Raising a lower bound with T1 and T2 operators, a few at a time: 7 electrons in 5 orbitals of the radical CS[S]

The radical CH₃S₂ (SMILES CS[S], with its heavy atoms numbered from the left). Bond lengths in Å: S2–S3 1.95. We keep 7 electrons in 5 atom-centred combinations of ROHF/cc-pVDZ orbitals of the doublet, and freeze the other 34. They are 1 = sp(S2→S3), 2 = sp(S3→S2), 3 = sp(S2), 4 = p(S2), 5 = p(S3).

Let a_p and b_p remove an up and a down electron from orbital p, and E_pq = a_p†a_q + b_p†b_q. Then H = Σ h_pq E_pq + ½ Σ (pq|rs) (E_pq E_rs − δ_qr E_ps) is defined by these rounded integrals, with h_pq = h_qp and (pq|rs) = (qp|rs) = (rs|pq). Any others are set to zero. That can drop small repulsion integrals. With that and the rounding, this H is only a model of the active space. Energies are in millihartree.
h11 = −3002, h22 = −2537, h33 = −2998, h44 = −2678, h55 = −2152, h12 = −452, h13 = −262, h23 = −78, h45 = −121
(11|11) = 596, (11|22) = 387, (11|33) = 455, (11|44) = 456, (11|55) = 292, (22|22) = 578, (22|33) = 266, (22|44) = 291, (22|55) = 450, (33|33) = 585, (33|44) = 458, (33|55) = 219, (44|44) = 472, (44|55) = 244, (55|55) = 473
(12|12) = 22, (13|13) = 54, (14|14) = 42, (15|15) = 3, (23|23) = 6, (24|24) = 4, (25|25) = 38, (34|34) = 82, (45|45) = 4
(11|12) = 47, (11|13) = 57, (11|23) = 2, (11|45) = 16, (22|12) = 44, (22|13) = 42, (22|23) = −27, (22|45) = 14, (33|13) = −13, (33|23) = 20, (33|45) = −2, (44|12) = 16, (44|13) = 22, (44|23) = 7, (44|45) = 6, (55|12) = 14, (55|13) = 30, (55|23) = −22, (55|45) = 4
(12|13) = 16, (12|23) = −3, (12|45) = 7, (13|23) = −12, (13|45) = 7, (14|15) = 8, (14|24) = 4, (14|25) = 12, (14|34) = 27, (15|24) = 3, (15|25) = 3, (15|34) = 8, (24|25) = 7, (24|34) = 5, (25|34) = 7, (25|35) = −3, (34|35) = −6

E₀ is the lowest energy of this finite-basis H for 7 electrons with total spin 1/2. ⟨H⟩ is linear in the moments γ_pq = ⟨E_pq⟩ and Γ(pq|rs) = ⟨E_pq E_rs⟩ − δ_qr γ_ps, the spin-free one- and two-electron reduced density matrices (RDMs). As H is real, we can take the state to be real, with γ_pq = γ_qp and Γ(pq|rs) = Γ(rs|pq) = Γ(qp|sr). Minimizing ⟨H⟩ over all values of the moments that meet a chosen set of necessary conditions is a semidefinite program, and gives a lower bound (the variational 2-RDM method, or bootstrap).

Our operators are the excitations E_pq, the triplet excitations M_pq = √6 b_p†a_q, the singlet pairs S_pq = b_q a_p + b_p a_q, the triplet pairs T_pq = √6 a_q a_p, the hole pairs S† and T†, and c_p = √2 a_p and c†. The square roots only clear fractions. Averaging a state over all directions of its spin leaves γ and Γ unchanged, so we always do so, for trial states too. Then γ and Γ determine the averages of our operators' products, through ⟨a_p†a_q⟩ = γ_pq/2, ⟨a_p†b_r†b_s a_q⟩ = [2Γ(pq|rs) + Γ(ps|rq)]/6 and ⟨a_p†a_r†a_s a_q⟩ = [Γ(pq|rs) − Γ(ps|rq)]/6, and the same with a and b exchanged.

The N-representability conditions that we impose are:
- Sum rules, two for the number of electrons and one for the total spin: Σ γ_pp = 7, Σ_r Γ(pq|rr) = 6γ_pq and Σ Γ(pq|qp) = −12.
- The square O†O has ⟨O†O⟩ ≥ 0 for every real combination O of the operators in a chosen basis, so that their moment matrix ⟨A†B⟩ is positive semidefinite. It has a block for each type of operator, and the constant 1 counts as type E. Complete blocks give the P (S, T), Q (S†, T†) and G (E, M) conditions.

For a cubic operator O, the three-body terms cancel in the anticommutator {O†, O} = O†O + OO†, which we take as its square. So ⟨{O†, O}⟩ ≥ 0 is one more condition on the same moments (Erdahl). Cubic operators in the basis get blocks of their own, with entries ⟨{A†, B}⟩. The blocks Ec and Ma hold the products E_pq c_r (spin 1/2) and M_pq a_r (spin 3/2), and if complete they give the T2 condition. Sc and Ta hold S_pq c_r (spin 1/2) and T_pq a_r (spin 3/2), and give T1. Not all are independent, as S_pq c_r + S_qr c_p + S_rp c_q = 0. As in the T2′ condition, block Ec can also take linear operators L′ and L″, through ⟨(O + L′)†(O + L′) + (O + L″)(O + L″)†⟩ ≥ 0.

This H is small enough to diagonalize, so we do that first. To make a trial state, we take the main kets of the exact lowest state, and optimize and round their amplitudes. This trial state, which we don't normalize, gives an upper bound. In its kets, pq creates the singlet pair a_p†b_q† + a_q†b_p†, pp creates a_p†b_p†, and a lone p creates a_p†.
ψ = 500|12 33 44 5⟩ + 434|22 33 44 5⟩ + 409|11 33 44 5⟩ − 319|11 33 55 4⟩ − 273|12 33 55 4⟩ − 177|22 33 55 4⟩ − 29|11 22 44 5⟩ − 29|11 23 44 5⟩ + 24|25 33 44 1⟩ + 21|13 22 55 4⟩ − 19|11 23 55 4⟩ − 16|11 22 33 5⟩ + 15|11 22 33 4⟩ − 10|11 25 44 3⟩ + 9|11 22 55 4⟩ − 8|11 34 55 2⟩ + 8|15 22 44 3⟩ + 5|22 34 55 1⟩ + 4|13 22 44 5⟩
Its energy is U ≈ −12100.672, and its correlation energy, counted from the determinant of its most occupied natural orbitals, is 18.2. The orbitals hold 1.05, 0.96, 2.00, 1.75 and 1.25 electrons, each rounded separately. By the gap we mean U minus the lower bound, and by a gain or loss a rise or fall of the lower bound. We also use E₀ to judge our progress and decide when to stop.

We start with every linear and quadratic operator in the basis. The bound is then −12101.759.

At each step we look for single operators or small groups that would rule out the current minimizer, and shortlist them, mainly by cheap estimates that use ψ. We try each candidate by solving again, and keep the one that raises the bound most per operator. Those that we show or work through are picked afterwards: the winner, and a sample that favours large gains and violations. Choices are made before rounding, and ties or very near ties are broken arbitrarily. Gains, losses and computed bounds follow from the rounded gaps, so a very small gain or loss shows as zero. Moments, matrix entries, weights and other diagnostics are each rounded from unrounded values, so they can disagree in the last digits, or show as zero when small. Numbers are computed in floating point unless they are called proved. Proved bounds are rounded outwards, and the windows between them come from the printed numbers, as do percentages. By the minimizer we mean the optimal moments, taken near their analytic centre if they aren't unique.

The dual solution is a certificate: it writes ⟨H⟩ as the bound plus nonnegative terms, such as weighted squares. A term's slack is its value in ψ, so the slacks add up to the gap and show where the bound, or ψ, falls short. In a tight certificate, an operator's square can therefore have a large weight only if the operator nearly annihilates ψ. A certificate's split into squares isn't unique, so squares that we quote in different places can come from different splits.

Step 1. The gap is 1.087. We try 22 candidates, and show 7.
Terms with most slack, taking at most one from each block: the square of E22 + 0.71 E55 + 0.7 E12 − 1.08 + … with weight 129 has 0.19; the square of T12† − 0.31 T13† + 0.07 T45† + … with weight 100 has 0.17; the square of S15† + 0.61 S25† − 0.57 S24† − 0.44 S35† + … with weight 42 has 0.15.
The off-diagonal moments that lower the minimizer's energy most, relative to ψ, are Γ(25|52) = −0.632 (−0.605 in ψ; coefficient 38 in ⟨H⟩, counting every term with this moment), Γ(14|41) = −0.895 (−0.888 in ψ; coefficient 42 in ⟨H⟩), Γ(12|22) = 0.4622 (0.4656 in ψ; coefficient 88 in ⟨H⟩) and Γ(25|25) = −0.014 (−0.009 in ψ; coefficient 38 in ⟨H⟩).
Gains from some candidates: E41c2, E42c1, E51c2 and E52c1 → 0.116; E41c2, E42c1, E51c2, E52c1 and E53c1 → 0.229; E42c1, E51c2 and E52c1 → 0.011; E51c2, E52c1 and E53c1 → 0.010; M11a2, M12a3, M21a3 and M52a5 → 0.120; M11a5, M13a5, M22a5 and M23a5 → 0.029; S11c2, S22c1, S44c2, S45c2 and S55c1 → 0.052.
A larger group can help where its members can't. So when progress is slow, we may also add many of a block's operators at once, and repeatedly drop those that the certificate needs least. Of the groups along the way that are small enough for one step (never over 14) and keep over 15% of the gain that the pruning starts with, we take the one that gains most per operator. Blocks that are hardly violated or lack fewer than four operators are left out. A dash means that the operators added gain too little to be worth pruning, or that pruning left no such group. In block Ec the pruning starts from only 64 of the missing operators.
block | lowest eigenvalue if complete | missing operators | gain from all | group left by pruning | its gain | per operator
Ec | −0.019 | 135 | 1.069 | E11c5, E15c1, E22c5, E25c2, E41c2, E42c1, E53c1 | 0.219 | 0.031
Ma | −0.013 | 50 | 0.728 | M11a2, M11a3, M12a3, M51a4, M51a5, M52a4, M52a5 | 0.335 | 0.048
Sc | −0.020 | 50 | 0.412 | S11c4, S11c5, S14c2, S15c2, S25c1, S35c1, S35c2 | 0.114 | 0.016
We keep M11a2, M11a3, M12a3, M51a4, M51a5, M52a4 and M52a5.

Step 2. The gap is 0.752. We try 20 candidates, and show 3.
Gains from some candidates: M21a2 → 0.034; M31a2 → 0.014; M34a5 → 0.008.
We again add many operators at once and prune them. In block Ec the pruning starts from only 64 of the missing operators.
block | lowest eigenvalue if complete | missing operators | gain from all | group left by pruning | its gain | per operator
Ec | −0.011 | 135 | 0.734 | E41c2, E42c1, E51c2, E52c1, E53c1 | 0.081 | 0.016
Ma | −0.0045 | 43 | 0.393 | M21a2, M41a5, M42a4 | 0.064 | 0.021
Sc | −0.010 | 50 | 0.231 | – | – | –
We keep M21a2, which takes two electrons from sp(S2→S3) and sp(S3→S2) and puts one into sp(S3→S2).

Step 3. The gap is 0.718. We try 27 candidates, and show 4.
Gains from some candidates: E41c2, E42c1, E51c2, E52c1 and E53c1 → 0.070; M21a4, M21a5, M41a2, M51a2 and M52a3 → 0.016; M41a5 and M42a5 → 0.018; S11c2, S22c1, S44c2, S45c2 and S55c1 → 0.022.
We again add many operators at once and prune them. In block Ec the pruning starts from only 64 of the missing operators.
block | lowest eigenvalue if complete | missing operators | gain from all | group left by pruning | its gain | per operator
Ec | −0.013 | 135 | 0.700 | E11c2, E11c5, E14c4, E15c1, E15c5, E22c2, E22c5, E24c5, E25c2, E25c4, E33c1, E33c2, E44c2, E55c2 | 0.083 | 0.0059
Ma | −0.0038 | 42 | 0.359 | M11a4, M11a5, M22a5, M33a5, M41a2, M41a4, M41a5, M42a4, M42a5, M51a2, M51a3 | 0.115 | 0.010
Sc | −0.014 | 50 | 0.202 | S11c2, S11c3, S12c3, S22c1, S22c3, S44c1, S44c3, S45c2, S55c1, S55c3 | 0.080 | 0.0080
We keep E41c2, E42c1, E51c2, E52c1 and E53c1.

If a square averages to −v at the minimizer, forcing it up to zero should raise the bound by about kv²/2, where k is its stiffness. A new operator often gains more than that, since it allows other squares too. One extra solve gives the stiffness of every square: 1/k = gᵀ(∇²Φ)⁻¹g, where g is the gradient of that average with respect to the independent moments, and Φ = −μ Σ log det is the interior-point solver's barrier, summed over the blocks and scalar inequalities, at the central path's point with μ = gap/200.

Step 4. The gap is 0.648. We try 43 candidates, and show 7.
Slack in each block or other part of the certificate, leaving out any that rounds to zero: E 0.24, M 0.04, S 0.04, S† 0.08, T† 0.08, Ec 0.07, Ma 0.10.
Terms with most slack: the square of E22 + 0.94 E55 + 0.79 E12 − 1.57 + … with weight 114 has 0.21; the square of M11a2 + 0.25 M12a3 − 0.23 M11a3 + 0.16 M21a2 + … with weight 57 has 0.09.
For A = M31a2, B = M12a3, C = M51a4 and D = M52a5,
⟨{A†, A}⟩ = 3γ33 + Γ(11|22) − 2Γ(11|33) − Γ(12|21) − Γ(13|31) − 2Γ(22|33) − Γ(23|32) = 0.006207
⟨{A†, B}⟩ = 3Γ(13|13) = −0.07989, ⟨{B†, B}⟩ = 3γ11 − 2Γ(11|22) − 2Γ(11|33) − Γ(12|21) − Γ(13|31) + Γ(22|33) − Γ(23|32) = 1.1755
⟨{A†, C}⟩ = −Γ(23|54) − 2Γ(24|53) = 0.0190, ⟨{B†, C}⟩ = 0, ⟨{C†, C}⟩ = 3γ55 + Γ(11|44) − 2Γ(11|55) − Γ(14|41) − Γ(15|51) − 2Γ(44|55) − Γ(45|54) = 1.33
⟨{A†, D}⟩ = Γ(13|55) + 2Γ(15|53) = −0.0290, ⟨{B†, D}⟩ = −Γ(13|55) − 2Γ(15|53) = 0.029, ⟨{C†, D}⟩ = Γ(12|45) − Γ(15|42) = 0.537, ⟨{D†, D}⟩ = 3γ55 − Γ(22|55) − 2Γ(25|52) − 3Γ(55|55) = 2.32
So O = A + 0.07B − 0.02C + 0.016D has ⟨{O†, O}⟩ = −0.000058, against 0.0017 in ψ.
Adding M31a2 would give the enlarged matrix the lowest eigenvalue −0.00030, whose eigenvector's square has stiffness 44000, which suggests a gain of 0.002. It gains 0.004.
Other candidates:
add | lowest eigenvector of the enlarged matrix | eigenvalue −v | eigenvector's square in ψ | k | kv²/2 | gain
E43c1 | 0.6 E52c1 − 0.5 E42c1 − 0.5 E51c2 − 0.2 E43c1 + … | −0.00057 | 0.0030 | 56000 | 0.009 | 0.011
E43c2 | 0.6 E52c1 − 0.5 E51c2 − 0.4 E42c1 − 0.2 E43c2 + … | −0.0013 | 0.0034 | 23000 | 0.019 | 0.025
E52c2 | 0.5 E42c1 − 0.5 E41c2 − 0.5 E52c1 + 0.018 E52c2 + … | −0.00010 | 0.0034 | 110000 | 0.001 | 0.002
E53c2 | 0.5 E52c1 − 0.5 E42c1 + 0.5 E41c2 + 0.1 E53c2 + … | −0.00071 | 0.0033 | 41000 | 0.010 | 0.012
M21a3, M41a5, M42a5 | 0.9 M21a2 − 0.2 M12a3 − 0.1 M41a5 − 0.1 M42a5 + … | −0.0019 | 0.0017 | 9300 | 0.017 | 0.015
M41a5, M42a5 | 0.9 M21a2 − 0.3 M12a3 + 0.2 M11a3 − 0.1 M41a5 + … | −0.0016 | 0.0017 | 11000 | 0.014 | 0.013
We keep E43c2, which takes two electrons from sp(S3→S2) and sp(S2) and puts one into p(S2). To see why E43c2 and E53c1 go together, note that E43c2|12 33 55 4⟩ = E53c1|11 33 44 5⟩. These kets have amplitudes −273 and 409 in ψ, so they cancel in E43c2 + 0.67 E53c1. Its square averages to 0.046 in ψ, against 0.19 for E43c2 alone. The new certificate has E43c2 in the square of E52c1 − 0.85 E51c2 − 0.7 E42c1 − 0.36 E43c2 − 0.26 E53c1 + …, with weight 9.4.

Step 5. The gap is 0.623. We try 46 candidates, and show 6.
Gains from some candidates: E42c3 → 0.005; E51c3 → 0.001; E53c2 → 0.000; M32a3 → 0.004; M41a5 and M42a5 → 0.009; M53a4 → 0.002.
We again add many operators at once and prune them. In block Ec the pruning starts from only 64 of the missing operators.
block | lowest eigenvalue if complete | missing operators | gain from all | group left by pruning | its gain | per operator
Ec | −0.011 | 129 | 0.605 | – | – | –
Ma | −0.0033 | 42 | 0.264 | M11a4, M11a5, M13a4, M21a4, M21a5, M22a5, M31a4, M32a4, M32a5, M33a5, M41a2, M42a3, M51a2, M54a5 | 0.054 | 0.0039
Sc | −0.013 | 50 | 0.121 | S11c2, S11c3, S12c3, S22c1, S33c1, S44c1, S45c2, S55c1 | 0.088 | 0.011
We keep S11c2, S11c3, S12c3, S22c1, S33c1, S44c1, S45c2 and S55c1.

Step 6. The gap is 0.535. We try 50 candidates, and show 6.
Gains from some candidates: E42c3 → 0.004; M34a5 → 0.003; M41a5, M42a4 and M42a5 → 0.064; M43a5 → 0.006; S45c1, S55c2 and S55c3 → 0.006; S55c2 → 0.005.
We again add many operators at once and prune them. In block Ec the pruning starts from only 64 of the missing operators.
block | lowest eigenvalue if complete | missing operators | gain from all | group left by pruning | its gain | per operator
Ec | −0.0050 | 129 | 0.517 | – | – | –
Ma | −0.0030 | 42 | 0.240 | M41a5, M42a4 | 0.038 | 0.019
Sc | −0.0034 | 42 | 0.033 | – | – | –
We keep M41a5, M42a4 and M42a5.

Step 7. The gap is 0.471. We try 60 candidates, and show 10.
Slack by part: E 0.199, M 0.018, S† 0.054, T† 0.033, Ec 0.047, Ma 0.097, Sc 0.023.
Terms with most slack: the square of E22 + 0.76 E55 + 0.75 E12 − 1.24 + … with weight 126 has 0.19; the square of M11a2 + 0.4 M12a3 − 0.34 M11a3 − 0.3 M21a2 + … with weight 46 has 0.07.
add | eigenvector | −v | in ψ | k | kv²/2 | gain
E24c1 | 0.5 E42c1 − 0.5 E41c2 − 0.5 E52c1 + 0.004 E24c1 + … | −0.000024 | 0.0029 | 110000 | <0.001 | 0.000
E51c1, E52c2 | 0.6 E42c1 − 0.6 E41c2 − 0.4 E52c1 + 0.3 E51c2 + … | −0.00090 | 0.0027 | 13000 | 0.005 | 0.008
E52c2 | 0.6 E42c1 − 0.5 E41c2 − 0.5 E52c1 + 0.024 E52c2 + … | −0.00017 | 0.0028 | 100000 | 0.001 | 0.002
M21a3 | 0.9 M21a2 − 0.2 M12a3 + 0.2 M11a2 − 0.06 M21a3 + … | −0.000050 | 0.0012 | 250000 | <0.001 | 0.001
M34a5 | 0.8 M11a2 + 0.4 M21a2 − 0.1 M52a4 + 0.1 M34a5 + … | −0.000078 | 0.00091 | 660000 | 0.002 | 0.003
M43a4 | 0.8 M11a2 + 0.3 M12a3 − 0.3 M11a3 + 0.016 M43a4 + … | −0.00017 | 0.00075 | 1100000 | 0.016 | 0.011
S13c2 | 0.7 S11c2 + 0.6 S22c1 + 0.2 S12c3 + 0.1 S13c2 + … | −0.000054 | 0.00050 | 240000 | <0.001 | 0.001
S22c3 | 0.7 S11c2 + 0.6 S22c1 + 0.3 S12c3 − 0.1 S22c3 + … | −0.00022 | 0.00070 | 130000 | 0.003 | 0.005
S45c1, S55c2, S55c3 | 0.6 S11c2 + 0.4 S55c1 + 0.4 S22c1 − 0.4 S55c2 + … | −0.0030 | 0.00090 | 870 | 0.004 | 0.004
S55c2 | 0.8 S11c2 + 0.5 S22c1 + 0.2 S55c1 − 0.2 S55c2 + … | −0.0011 | 0.0012 | 3600 | 0.002 | 0.004
We keep M43a4, which takes two electrons from sp(S2) and p(S2) and puts one into p(S2).

Step 8. The gap is 0.460. We try 53 candidates, and show 6.
add | eigenvector | −v | in ψ | k | kv²/2 | gain
E15c1 | 0.5 E42c1 − 0.5 E41c2 − 0.5 E52c1 − 0.004 E15c1 + … | −0.000026 | 0.0028 | 110000 | <0.001 | 0.001
E51c1, E52c2 | 0.6 E42c1 − 0.6 E41c2 − 0.3 E52c1 + 0.3 E51c2 + … | −0.00093 | 0.0027 | 13000 | 0.006 | 0.009
M53a4 | 0.7 M11a2 − 0.4 M21a2 + 0.3 M12a3 + 0.03 M53a4 + … | −0.00011 | 0.00076 | 1100000 | 0.007 | 0.008
S13c2 | 0.7 S11c2 + 0.6 S22c1 + 0.2 S12c3 + 0.1 S13c2 + … | −0.000056 | 0.00051 | 240000 | <0.001 | 0.002
S22c3 | 0.7 S11c2 + 0.6 S22c1 + 0.3 S12c3 − 0.1 S22c3 + … | −0.00018 | 0.00070 | 150000 | 0.002 | 0.005
S45c1, S55c2, S55c3 | 0.6 S11c2 + 0.4 S22c1 + 0.4 S55c1 − 0.4 S55c2 + … | −0.0031 | 0.00088 | 880 | 0.004 | 0.005
We keep M53a4, which takes two electrons from sp(S2) and p(S2) and puts one into p(S3).

At step 7 we also tried adding many operators at once and pruning them, but got no better small group. With 27 operators added, the bound is −12101.124 and the gap is 0.452. We stop here, after trying two more steps and undoing them, because they gain little per operator. The first one's best candidate, M41a4, would gain only 0.005. Adding many operators at once and pruning them gives no better small group.

To judge what completing one block would gain, we can add up kv²/2 over the negative eigenvectors that it would have at the last minimizer:
block | lowest eigenvalue | Σ kv²/2 | gain
Ec | −0.0053 | 0.57 | 0.434
Ma | −0.0024 | 0.11 | 0.157
Sc | −0.0046 | 0.014 | 0.040
Ta | 0.0039 | 0 | 0.000
Completing every cubic block would leave a gap of 0.018.

A cheaper search takes the candidate with the highest score per operator at each step, without trying the others. Let −v be the lowest eigenvalue that the candidate's block would have at the minimizer, and s the average in ψ of that eigenvector's square. To offset the factors √6, we divide the violations in blocks Ma and Ta by 1.5 before comparing them. From the same start, each score picks up to 13 operators, and stops sooner if it finds no candidate that fits. These are its picks, and the gap after each:
By the violation v: E41c2, E42c1, E51c2 and E52c1 → 0.971; E53c1 → 0.858; E43c2 → 0.755; E42c2 → 0.744; E51c1 → 0.732; M11a2, M11a3, M12a3 and M52a5 → 0.715; E41c1 → 0.709.
By the relative violation v/(v + s): M11a2, M12a3, M21a3 and M52a5 → 0.967; M51a4, M51a5 and M52a4 → 0.785; M21a2 → 0.750; M41a5 and M42a5 → 0.728; M42a4 → 0.702; M31a3 → 0.662; M43a4 → 0.628.
By their product v²/(v + s): E41c2, E42c1, E51c2 and E52c1 → 0.971; E43c2 and E53c1 → 0.755; M11a2, M11a3, M12a3 and M52a5 → 0.741; E51c1 and E52c2 → 0.720; E42c2 → 0.715.
By the estimate kv²/2, capped at gap × v/(v + s): M11a2, M12a3, M21a3 and M52a5 → 0.967; M51a4, M51a5 and M52a4 → 0.785; M21a2 → 0.750; M11a3 → 0.717; M41a5 and M42a5 → 0.698; M42a4 → 0.663; M43a4 → 0.644.
The search above, which also tried larger groups, and added many operators at once and pruned them, left 0.648 after 13 operators.

The sum-of-squares certificate for the conditions that we chose, rounded to rational numbers and verified in exact arithmetic, proves E₀ ≥ −12101.125. These are some of its main squares:
weight | operator | slack
130 | E22 + 0.76 E12 + 0.72 E55 − 1.23 + … | 0.181
107 | S12† + 0.6 S11† + 0.55 S22† + 0.1 S23† + … | 0.014
55 | M11a2 + 0.3 M12a3 − 0.26 M11a3 − 0.25 M52a4 + … | 0.047
25 | M21a2 − 0.32 M12a3 + 0.24 M11a3 − 0.21 M41a5 + … | 0.038
22 | S11c2 + 0.79 S22c1 + 0.17 S12c3 − 0.15 S11c3 + … | 0.024
4.1 | E42c1 − 0.98 E41c2 − 0.93 E52c1 + 0.8 E51c2 + … | 0.044
The operator S12† + S22† puts an electron into the bonding combination of sp(S2→S3) and sp(S3→S2), φ1 + φ2 (where φ_p is orbital p), which already holds 1.98 electrons. So its square averages to only 0.030 in ψ, against 1.1 for S12† alone.
Note that M12a3|22 33 44 5⟩ = M11a3|12 33 44 5⟩. These kets have amplitudes 434 and 500 in ψ, so they cancel in M12a3 − 0.87 M11a3. Its square averages to 0.025 in ψ, against 1.2 for M12a3 alone.
Note that (E41c2)†|12 33 44 5⟩ = (E42c1)†|12 33 44 5⟩ and (E41c2)†|25 33 44 1⟩ = −(E42c1)†|12 33 44 5⟩. In ψ, |12 33 44 5⟩ and |25 33 44 1⟩ have amplitudes 500 and 24, so they cancel in the adjoint of E41c2 − 0.95 E42c1. Its square averages to 0.014 in ψ, against 0.56 for E41c2 alone.

With the trial state, we have proved −12101.125 ≤ E₀ ≤ −12100.671, a window of 0.454, or 2.5% of ψ's correlation energy. Our earlier diagonalization gave E₀ ≈ −12100.683, so the lower bound is off by 0.442 and the upper by 0.012.